Landau levels with both Rashba and Dresselhaus coupling

An electron in the continuum plane has H = ½π² + 0.4(σ_xπ_y − σ_yπ_x) + 0.3(σ_xπ_x − σ_yπ_y), with π = p + ½(−y, x) for a field B = 1, Pauli matrices σ and ħ = m = e = 1. With n the Landau index, the parity (−1)ⁿσ_z is conserved. Enclose E, the second Landau level of parity +1.

Bounds, including intermediate ones, are rounded outwards (lower ones down, upper ones up). Relative gaps and percentages come from the printed numbers.

The state (n, σ_z) has energy (n + ½). The Rashba term joins (n, ↑) to (n + 1, ↓), with the squared element 2·1·0.4²(n + 1) = 0.32(n + 1). The Dresselhaus term joins (n, ↓) to (n + 1, ↑), with 0.18(n + 1). The sector is a chain with energies aᵢ and bonds bᵢ from i to i + 1:
i | n, spin | aᵢ | bᵢ²
0 | 0, ↑ | 0.5 | 0.32
1 | 1, ↓ | 1.5 | 0.36
2 | 2, ↑ | 2.5 | 0.96
3 | 3, ↓ | 3.5 | 0.72
4 | 4, ↑ | 4.5 | 1.6
5 | 5, ↓ | 5.5 | 1.08
6 | 6, ↑ | 6.5 | 2.24
7 | 7, ↓ | 7.5 | 1.44
8 | 8, ↑ | 8.5 | 2.88
9 | 9, ↓ | 9.5 | 1.8

Cutting the chain gives upper bounds. For lower bounds, Cauchy–Schwarz trades each bond b of the tail for shifts −w and −b²/w of its two sites. If the tail then stays above ε, there are at most as many levels below ε as negative pivots dᵢ = aᵢ − ε − bᵢ²/dᵢ₊₁.

Keep 4 sites, with w alternating between 0.27 and 0.43 from b₃ on. Site 4 becomes 4.5 − 0.43 − 0.72/0.27 ≥ 1.403, and site 5 becomes 5.5 − 0.27 − 1.6/0.43 ≥ 1.509. Every two sites these rise by 0.67 and 0.51. At ε = 1.335:
  d₃ = 2.165 − 0.27 ≈ 1.895
  d₂ = 1.165 − 0.96/1.895 ≈ 0.6584
  d₁ = 0.165 − 0.36/0.6584 ≈ −0.38178
  d₀ = −0.835 + 0.32/0.38178 ≈ 0.0032
With one negative pivot, E ≥ 1.335. The plain cut at ε = 1.357 has
  d₃ = 2.143
  d₂ = 1.143 − 0.96/2.143 ≈ 0.69503
  d₁ = 0.143 − 0.36/0.69503 ≈ −0.37496
  d₀ = −0.857 + 0.32/0.37496 ≈ −0.0036
With two negative pivots, E ≤ 1.357.

Keep 8 sites, with w alternating between 0.22 and 0.37 from b₇ on. Site 8 becomes 8.5 − 0.37 − 1.44/0.22 ≥ 1.58454545, and site 9 becomes 9.5 − 0.22 − 2.88/0.37 ≥ 1.49621621. Every two sites these rise by 0.36 and 0.27. At ε = 1.33636242:
  d₇ = 6.16363758 − 0.22 ≈ 5.94364
  d₆ = 5.16363758 − 2.24/5.94364 ≈ 4.786764
  d₅ = 4.16363758 − 1.08/4.786764 ≈ 3.9380154
  d₄ = 3.16363758 − 1.6/3.9380154 ≈ 2.75734156
  d₃ = 2.16363758 − 0.72/2.75734156 ≈ 1.902516502
  d₂ = 1.16363758 − 0.96/1.902516502 ≈ 0.6590427452
  d₁ = 0.16363758 − 0.36/0.6590427452 ≈ −0.3826092342
  d₀ = −0.83636242 + 0.32/0.3826092342 ≈ 0.000000039
With one negative pivot, E ≥ 1.33636242. The plain cut at ε = 1.33636297 has
  d₇ = 6.16363703
  d₆ = 5.16363703 − 2.24/6.16364 ≈ 4.80022
  d₅ = 4.16363703 − 1.08/4.80022 ≈ 3.938647
  d₄ = 3.16363703 − 1.6/3.938647 ≈ 2.7574062
  d₃ = 2.16363703 − 0.72/2.7574062 ≈ 1.90252207
  d₂ = 1.16363703 − 0.96/1.90252207 ≈ 0.659043672
  d₁ = 0.16363703 − 0.36/0.659043672 ≈ −0.382609016
  d₀ = −0.83636297 + 0.32/0.382609016 ≈ −0.000000034
With two negative pivots, E ≤ 1.33636297.

In exact arithmetic, with gaps relative to the cyclotron energy 1:
sites | first w | lower | upper | relative gap | seconds
2 | 0.6 | 1.29 | 1.76 | 0.47 | 0.04
3 | 0.51 | 1.33 | 1.48 | 0.15 | 0.04
4 | 0.27 | 1.335 | 1.357 | 0.022 | 0.03
5 | 0.41 | 1.3363 | 1.3393 | 0.0030 | 0.04
6 | 0.23 | 1.33635 | 1.33655 | 2.0e-4 | 0.04
8 | 0.22 | 1.33636242 | 1.33636297 | 5.5e-7 | 0.04
10 | 0.21 | 1.33636244807 | 1.33636244881 | 7.4e-10 | 0.03

The eigenstate's weights on sites 0 to 7 are about 0.1809, 0.3954, 0.3277, 0.0869, 0.0082, 8.5e-4, 4.0e-5 and 2.5e-6 (uncertified). They give ⟨σ_z⟩ ≈ 0.034. Second-order perturbation theory from site 1 gives 1.5 + 0.32/1 − 0.36/1 ≈ 1.460, which is above the best upper bound by 12% of 1.

The first three levels of each parity:
parity | level | lower | upper
+1 | 1 | 0.21098 | 0.21099
+1 | 2 | 1.33636 | 1.33637
+1 | 3 | 2.18253 | 2.18254
−1 | 1 | 0.29678 | 0.29679
−1 | 2 | 1.16431 | 1.16432
−1 | 3 | 2.31222 | 2.31223
The ground level has parity +1, and the first gap lies between 0.08579 and 0.08581.